Certified correlations of a spin-(1, ½) Heisenberg strip with two sites, one pentagon and one hexagon per cell

Each cell n ∈ ℤ has spins aₙ and bₙ of lengths 1 and ½ (ħ = 1), and

H = Σₙ [aₙ·aₙ₊₁ + 1.5 (aₙ·bₙ₊₁ + bₙ·aₙ₊₂)].

Bound the mean of O = bₙ·bₙ₊₂, averaged over n, in every ground state, and then other correlations.

Bounds, including those on probabilities, are rounded outwards (lower ones down, upper ones up). Widths and probabilities come from the printed bounds.

The spectrum of O runs from −0.75 to 0.25. A matrix-product state of bond dimension χ = 48 has energy at most U = −2.8125 per cell. A ground state of H is a trial state for H + tΣₙO, so if that operator's energy is at least L(t), then t⟨O⟩ ≥ L(t) − U.

Averaged over translations, any state's density matrix on the consecutive sites b₁, a₂, b₂, a₃, b₃, a₄, b₄, a₅, b₅ (written b₁…b₅) has equal marginals on its first and last seven spins. Minimizing the energy over all such matrices, at round values of t picked with hindsight from the optimization below, gives:

t | L(t) | ⟨O⟩
−10 | −4.517 | ≤ 0.171
−5 | −3.468 | ≤ 0.132
−2 | −3.080 | ≤ 0.134
1 | −3.059 | ≥ −0.247
2 | −3.157 | ≥ −0.173
5 | −4.184 | ≥ −0.275

With t optimized for each side, and shown rounded, the interval closes as follows. Each row rests on separate certificates, which are not printed. Widths are fractions of the operator's spectral range.

best cluster tried of each length, by L(0) | L(0) | best t (lower, upper) | ⟨O⟩ | width | time
a₁…b₃ | −3.653 | 3.115, −10.3 | −0.388 to 0.207 | 60% | 0.08 s
a₁…a₄ | −3.118 | 2.68, −4.8 | −0.345 to 0.170 | 52% | 0.2 s
a₁…b₄ | −3.031 | 1.736, −3.28 | −0.210 to 0.134 | 34% | 0.6 s
b₁…b₅ | −3.022 | 2.28, −3.21 | −0.171 to 0.121 | 29% | 4 s

Without any U, b₁…b₅ allows −0.501 to 0.25; with U = −1.99999 (χ = 1), −0.428 to 0.246; with U = −2.259 (χ = 2), −0.356 to 0.226; with U = −2.539 (χ = 4), −0.270 to 0.186; with U = −2.711 (χ = 8), −0.212 to 0.149.

The same method bounds other means. The last two columns, from the density matrix that gives L(0) and from the trial state, are uncertified.

operator | spectral range | proved on b₁…b₅ | width | at L(0) | trial state
aₙ·aₙ₊₁ | 3 | −1.124 to −0.562 | 19% | −0.909 | −0.828
aₙ·bₙ₊₁ | 1.5 | −0.917 to −0.370 | 36% | −0.704 | −0.661
aₙ·bₙ | 1.5 | −0.089 to 0.364 | 30% | 0.175 | 0.177
bₙ·bₙ₊₁ | 1 | −0.290 to 0.025 | 32% | −0.141 | −0.132
aₙ·aₙ₊₂ | 3 | −0.648 to 0.408 | 35% | −0.034 | −0.064
bₙ·bₙ₊₂ | 1 | −0.171 to 0.121 | 29% | −0.016 | −0.030
aₙ·bₙ₊₂ | 1.5 | 0.045 to 0.5 | 30% | 0.404 | 0.323
aₙ·aₙ₊₃ | 3 | −0.046 to 1 | 35% | 0.730 | 0.600
bₙ·bₙ₊₃ | 1 | −0.012 to 0.25 | 26% | 0.178 | 0.161

These averages over n have consequences. The spins aₙ and bₙ₊₁ add up to ½ with mean probability 58.0 to 94.5%. The signs of ⟨aₙ·bₙ⟩, ⟨bₙ·bₙ₊₁⟩, ⟨aₙ·aₙ₊₂⟩, ⟨bₙ·bₙ₊₂⟩, ⟨aₙ·aₙ₊₃⟩ and ⟨bₙ·bₙ₊₃⟩ stay open.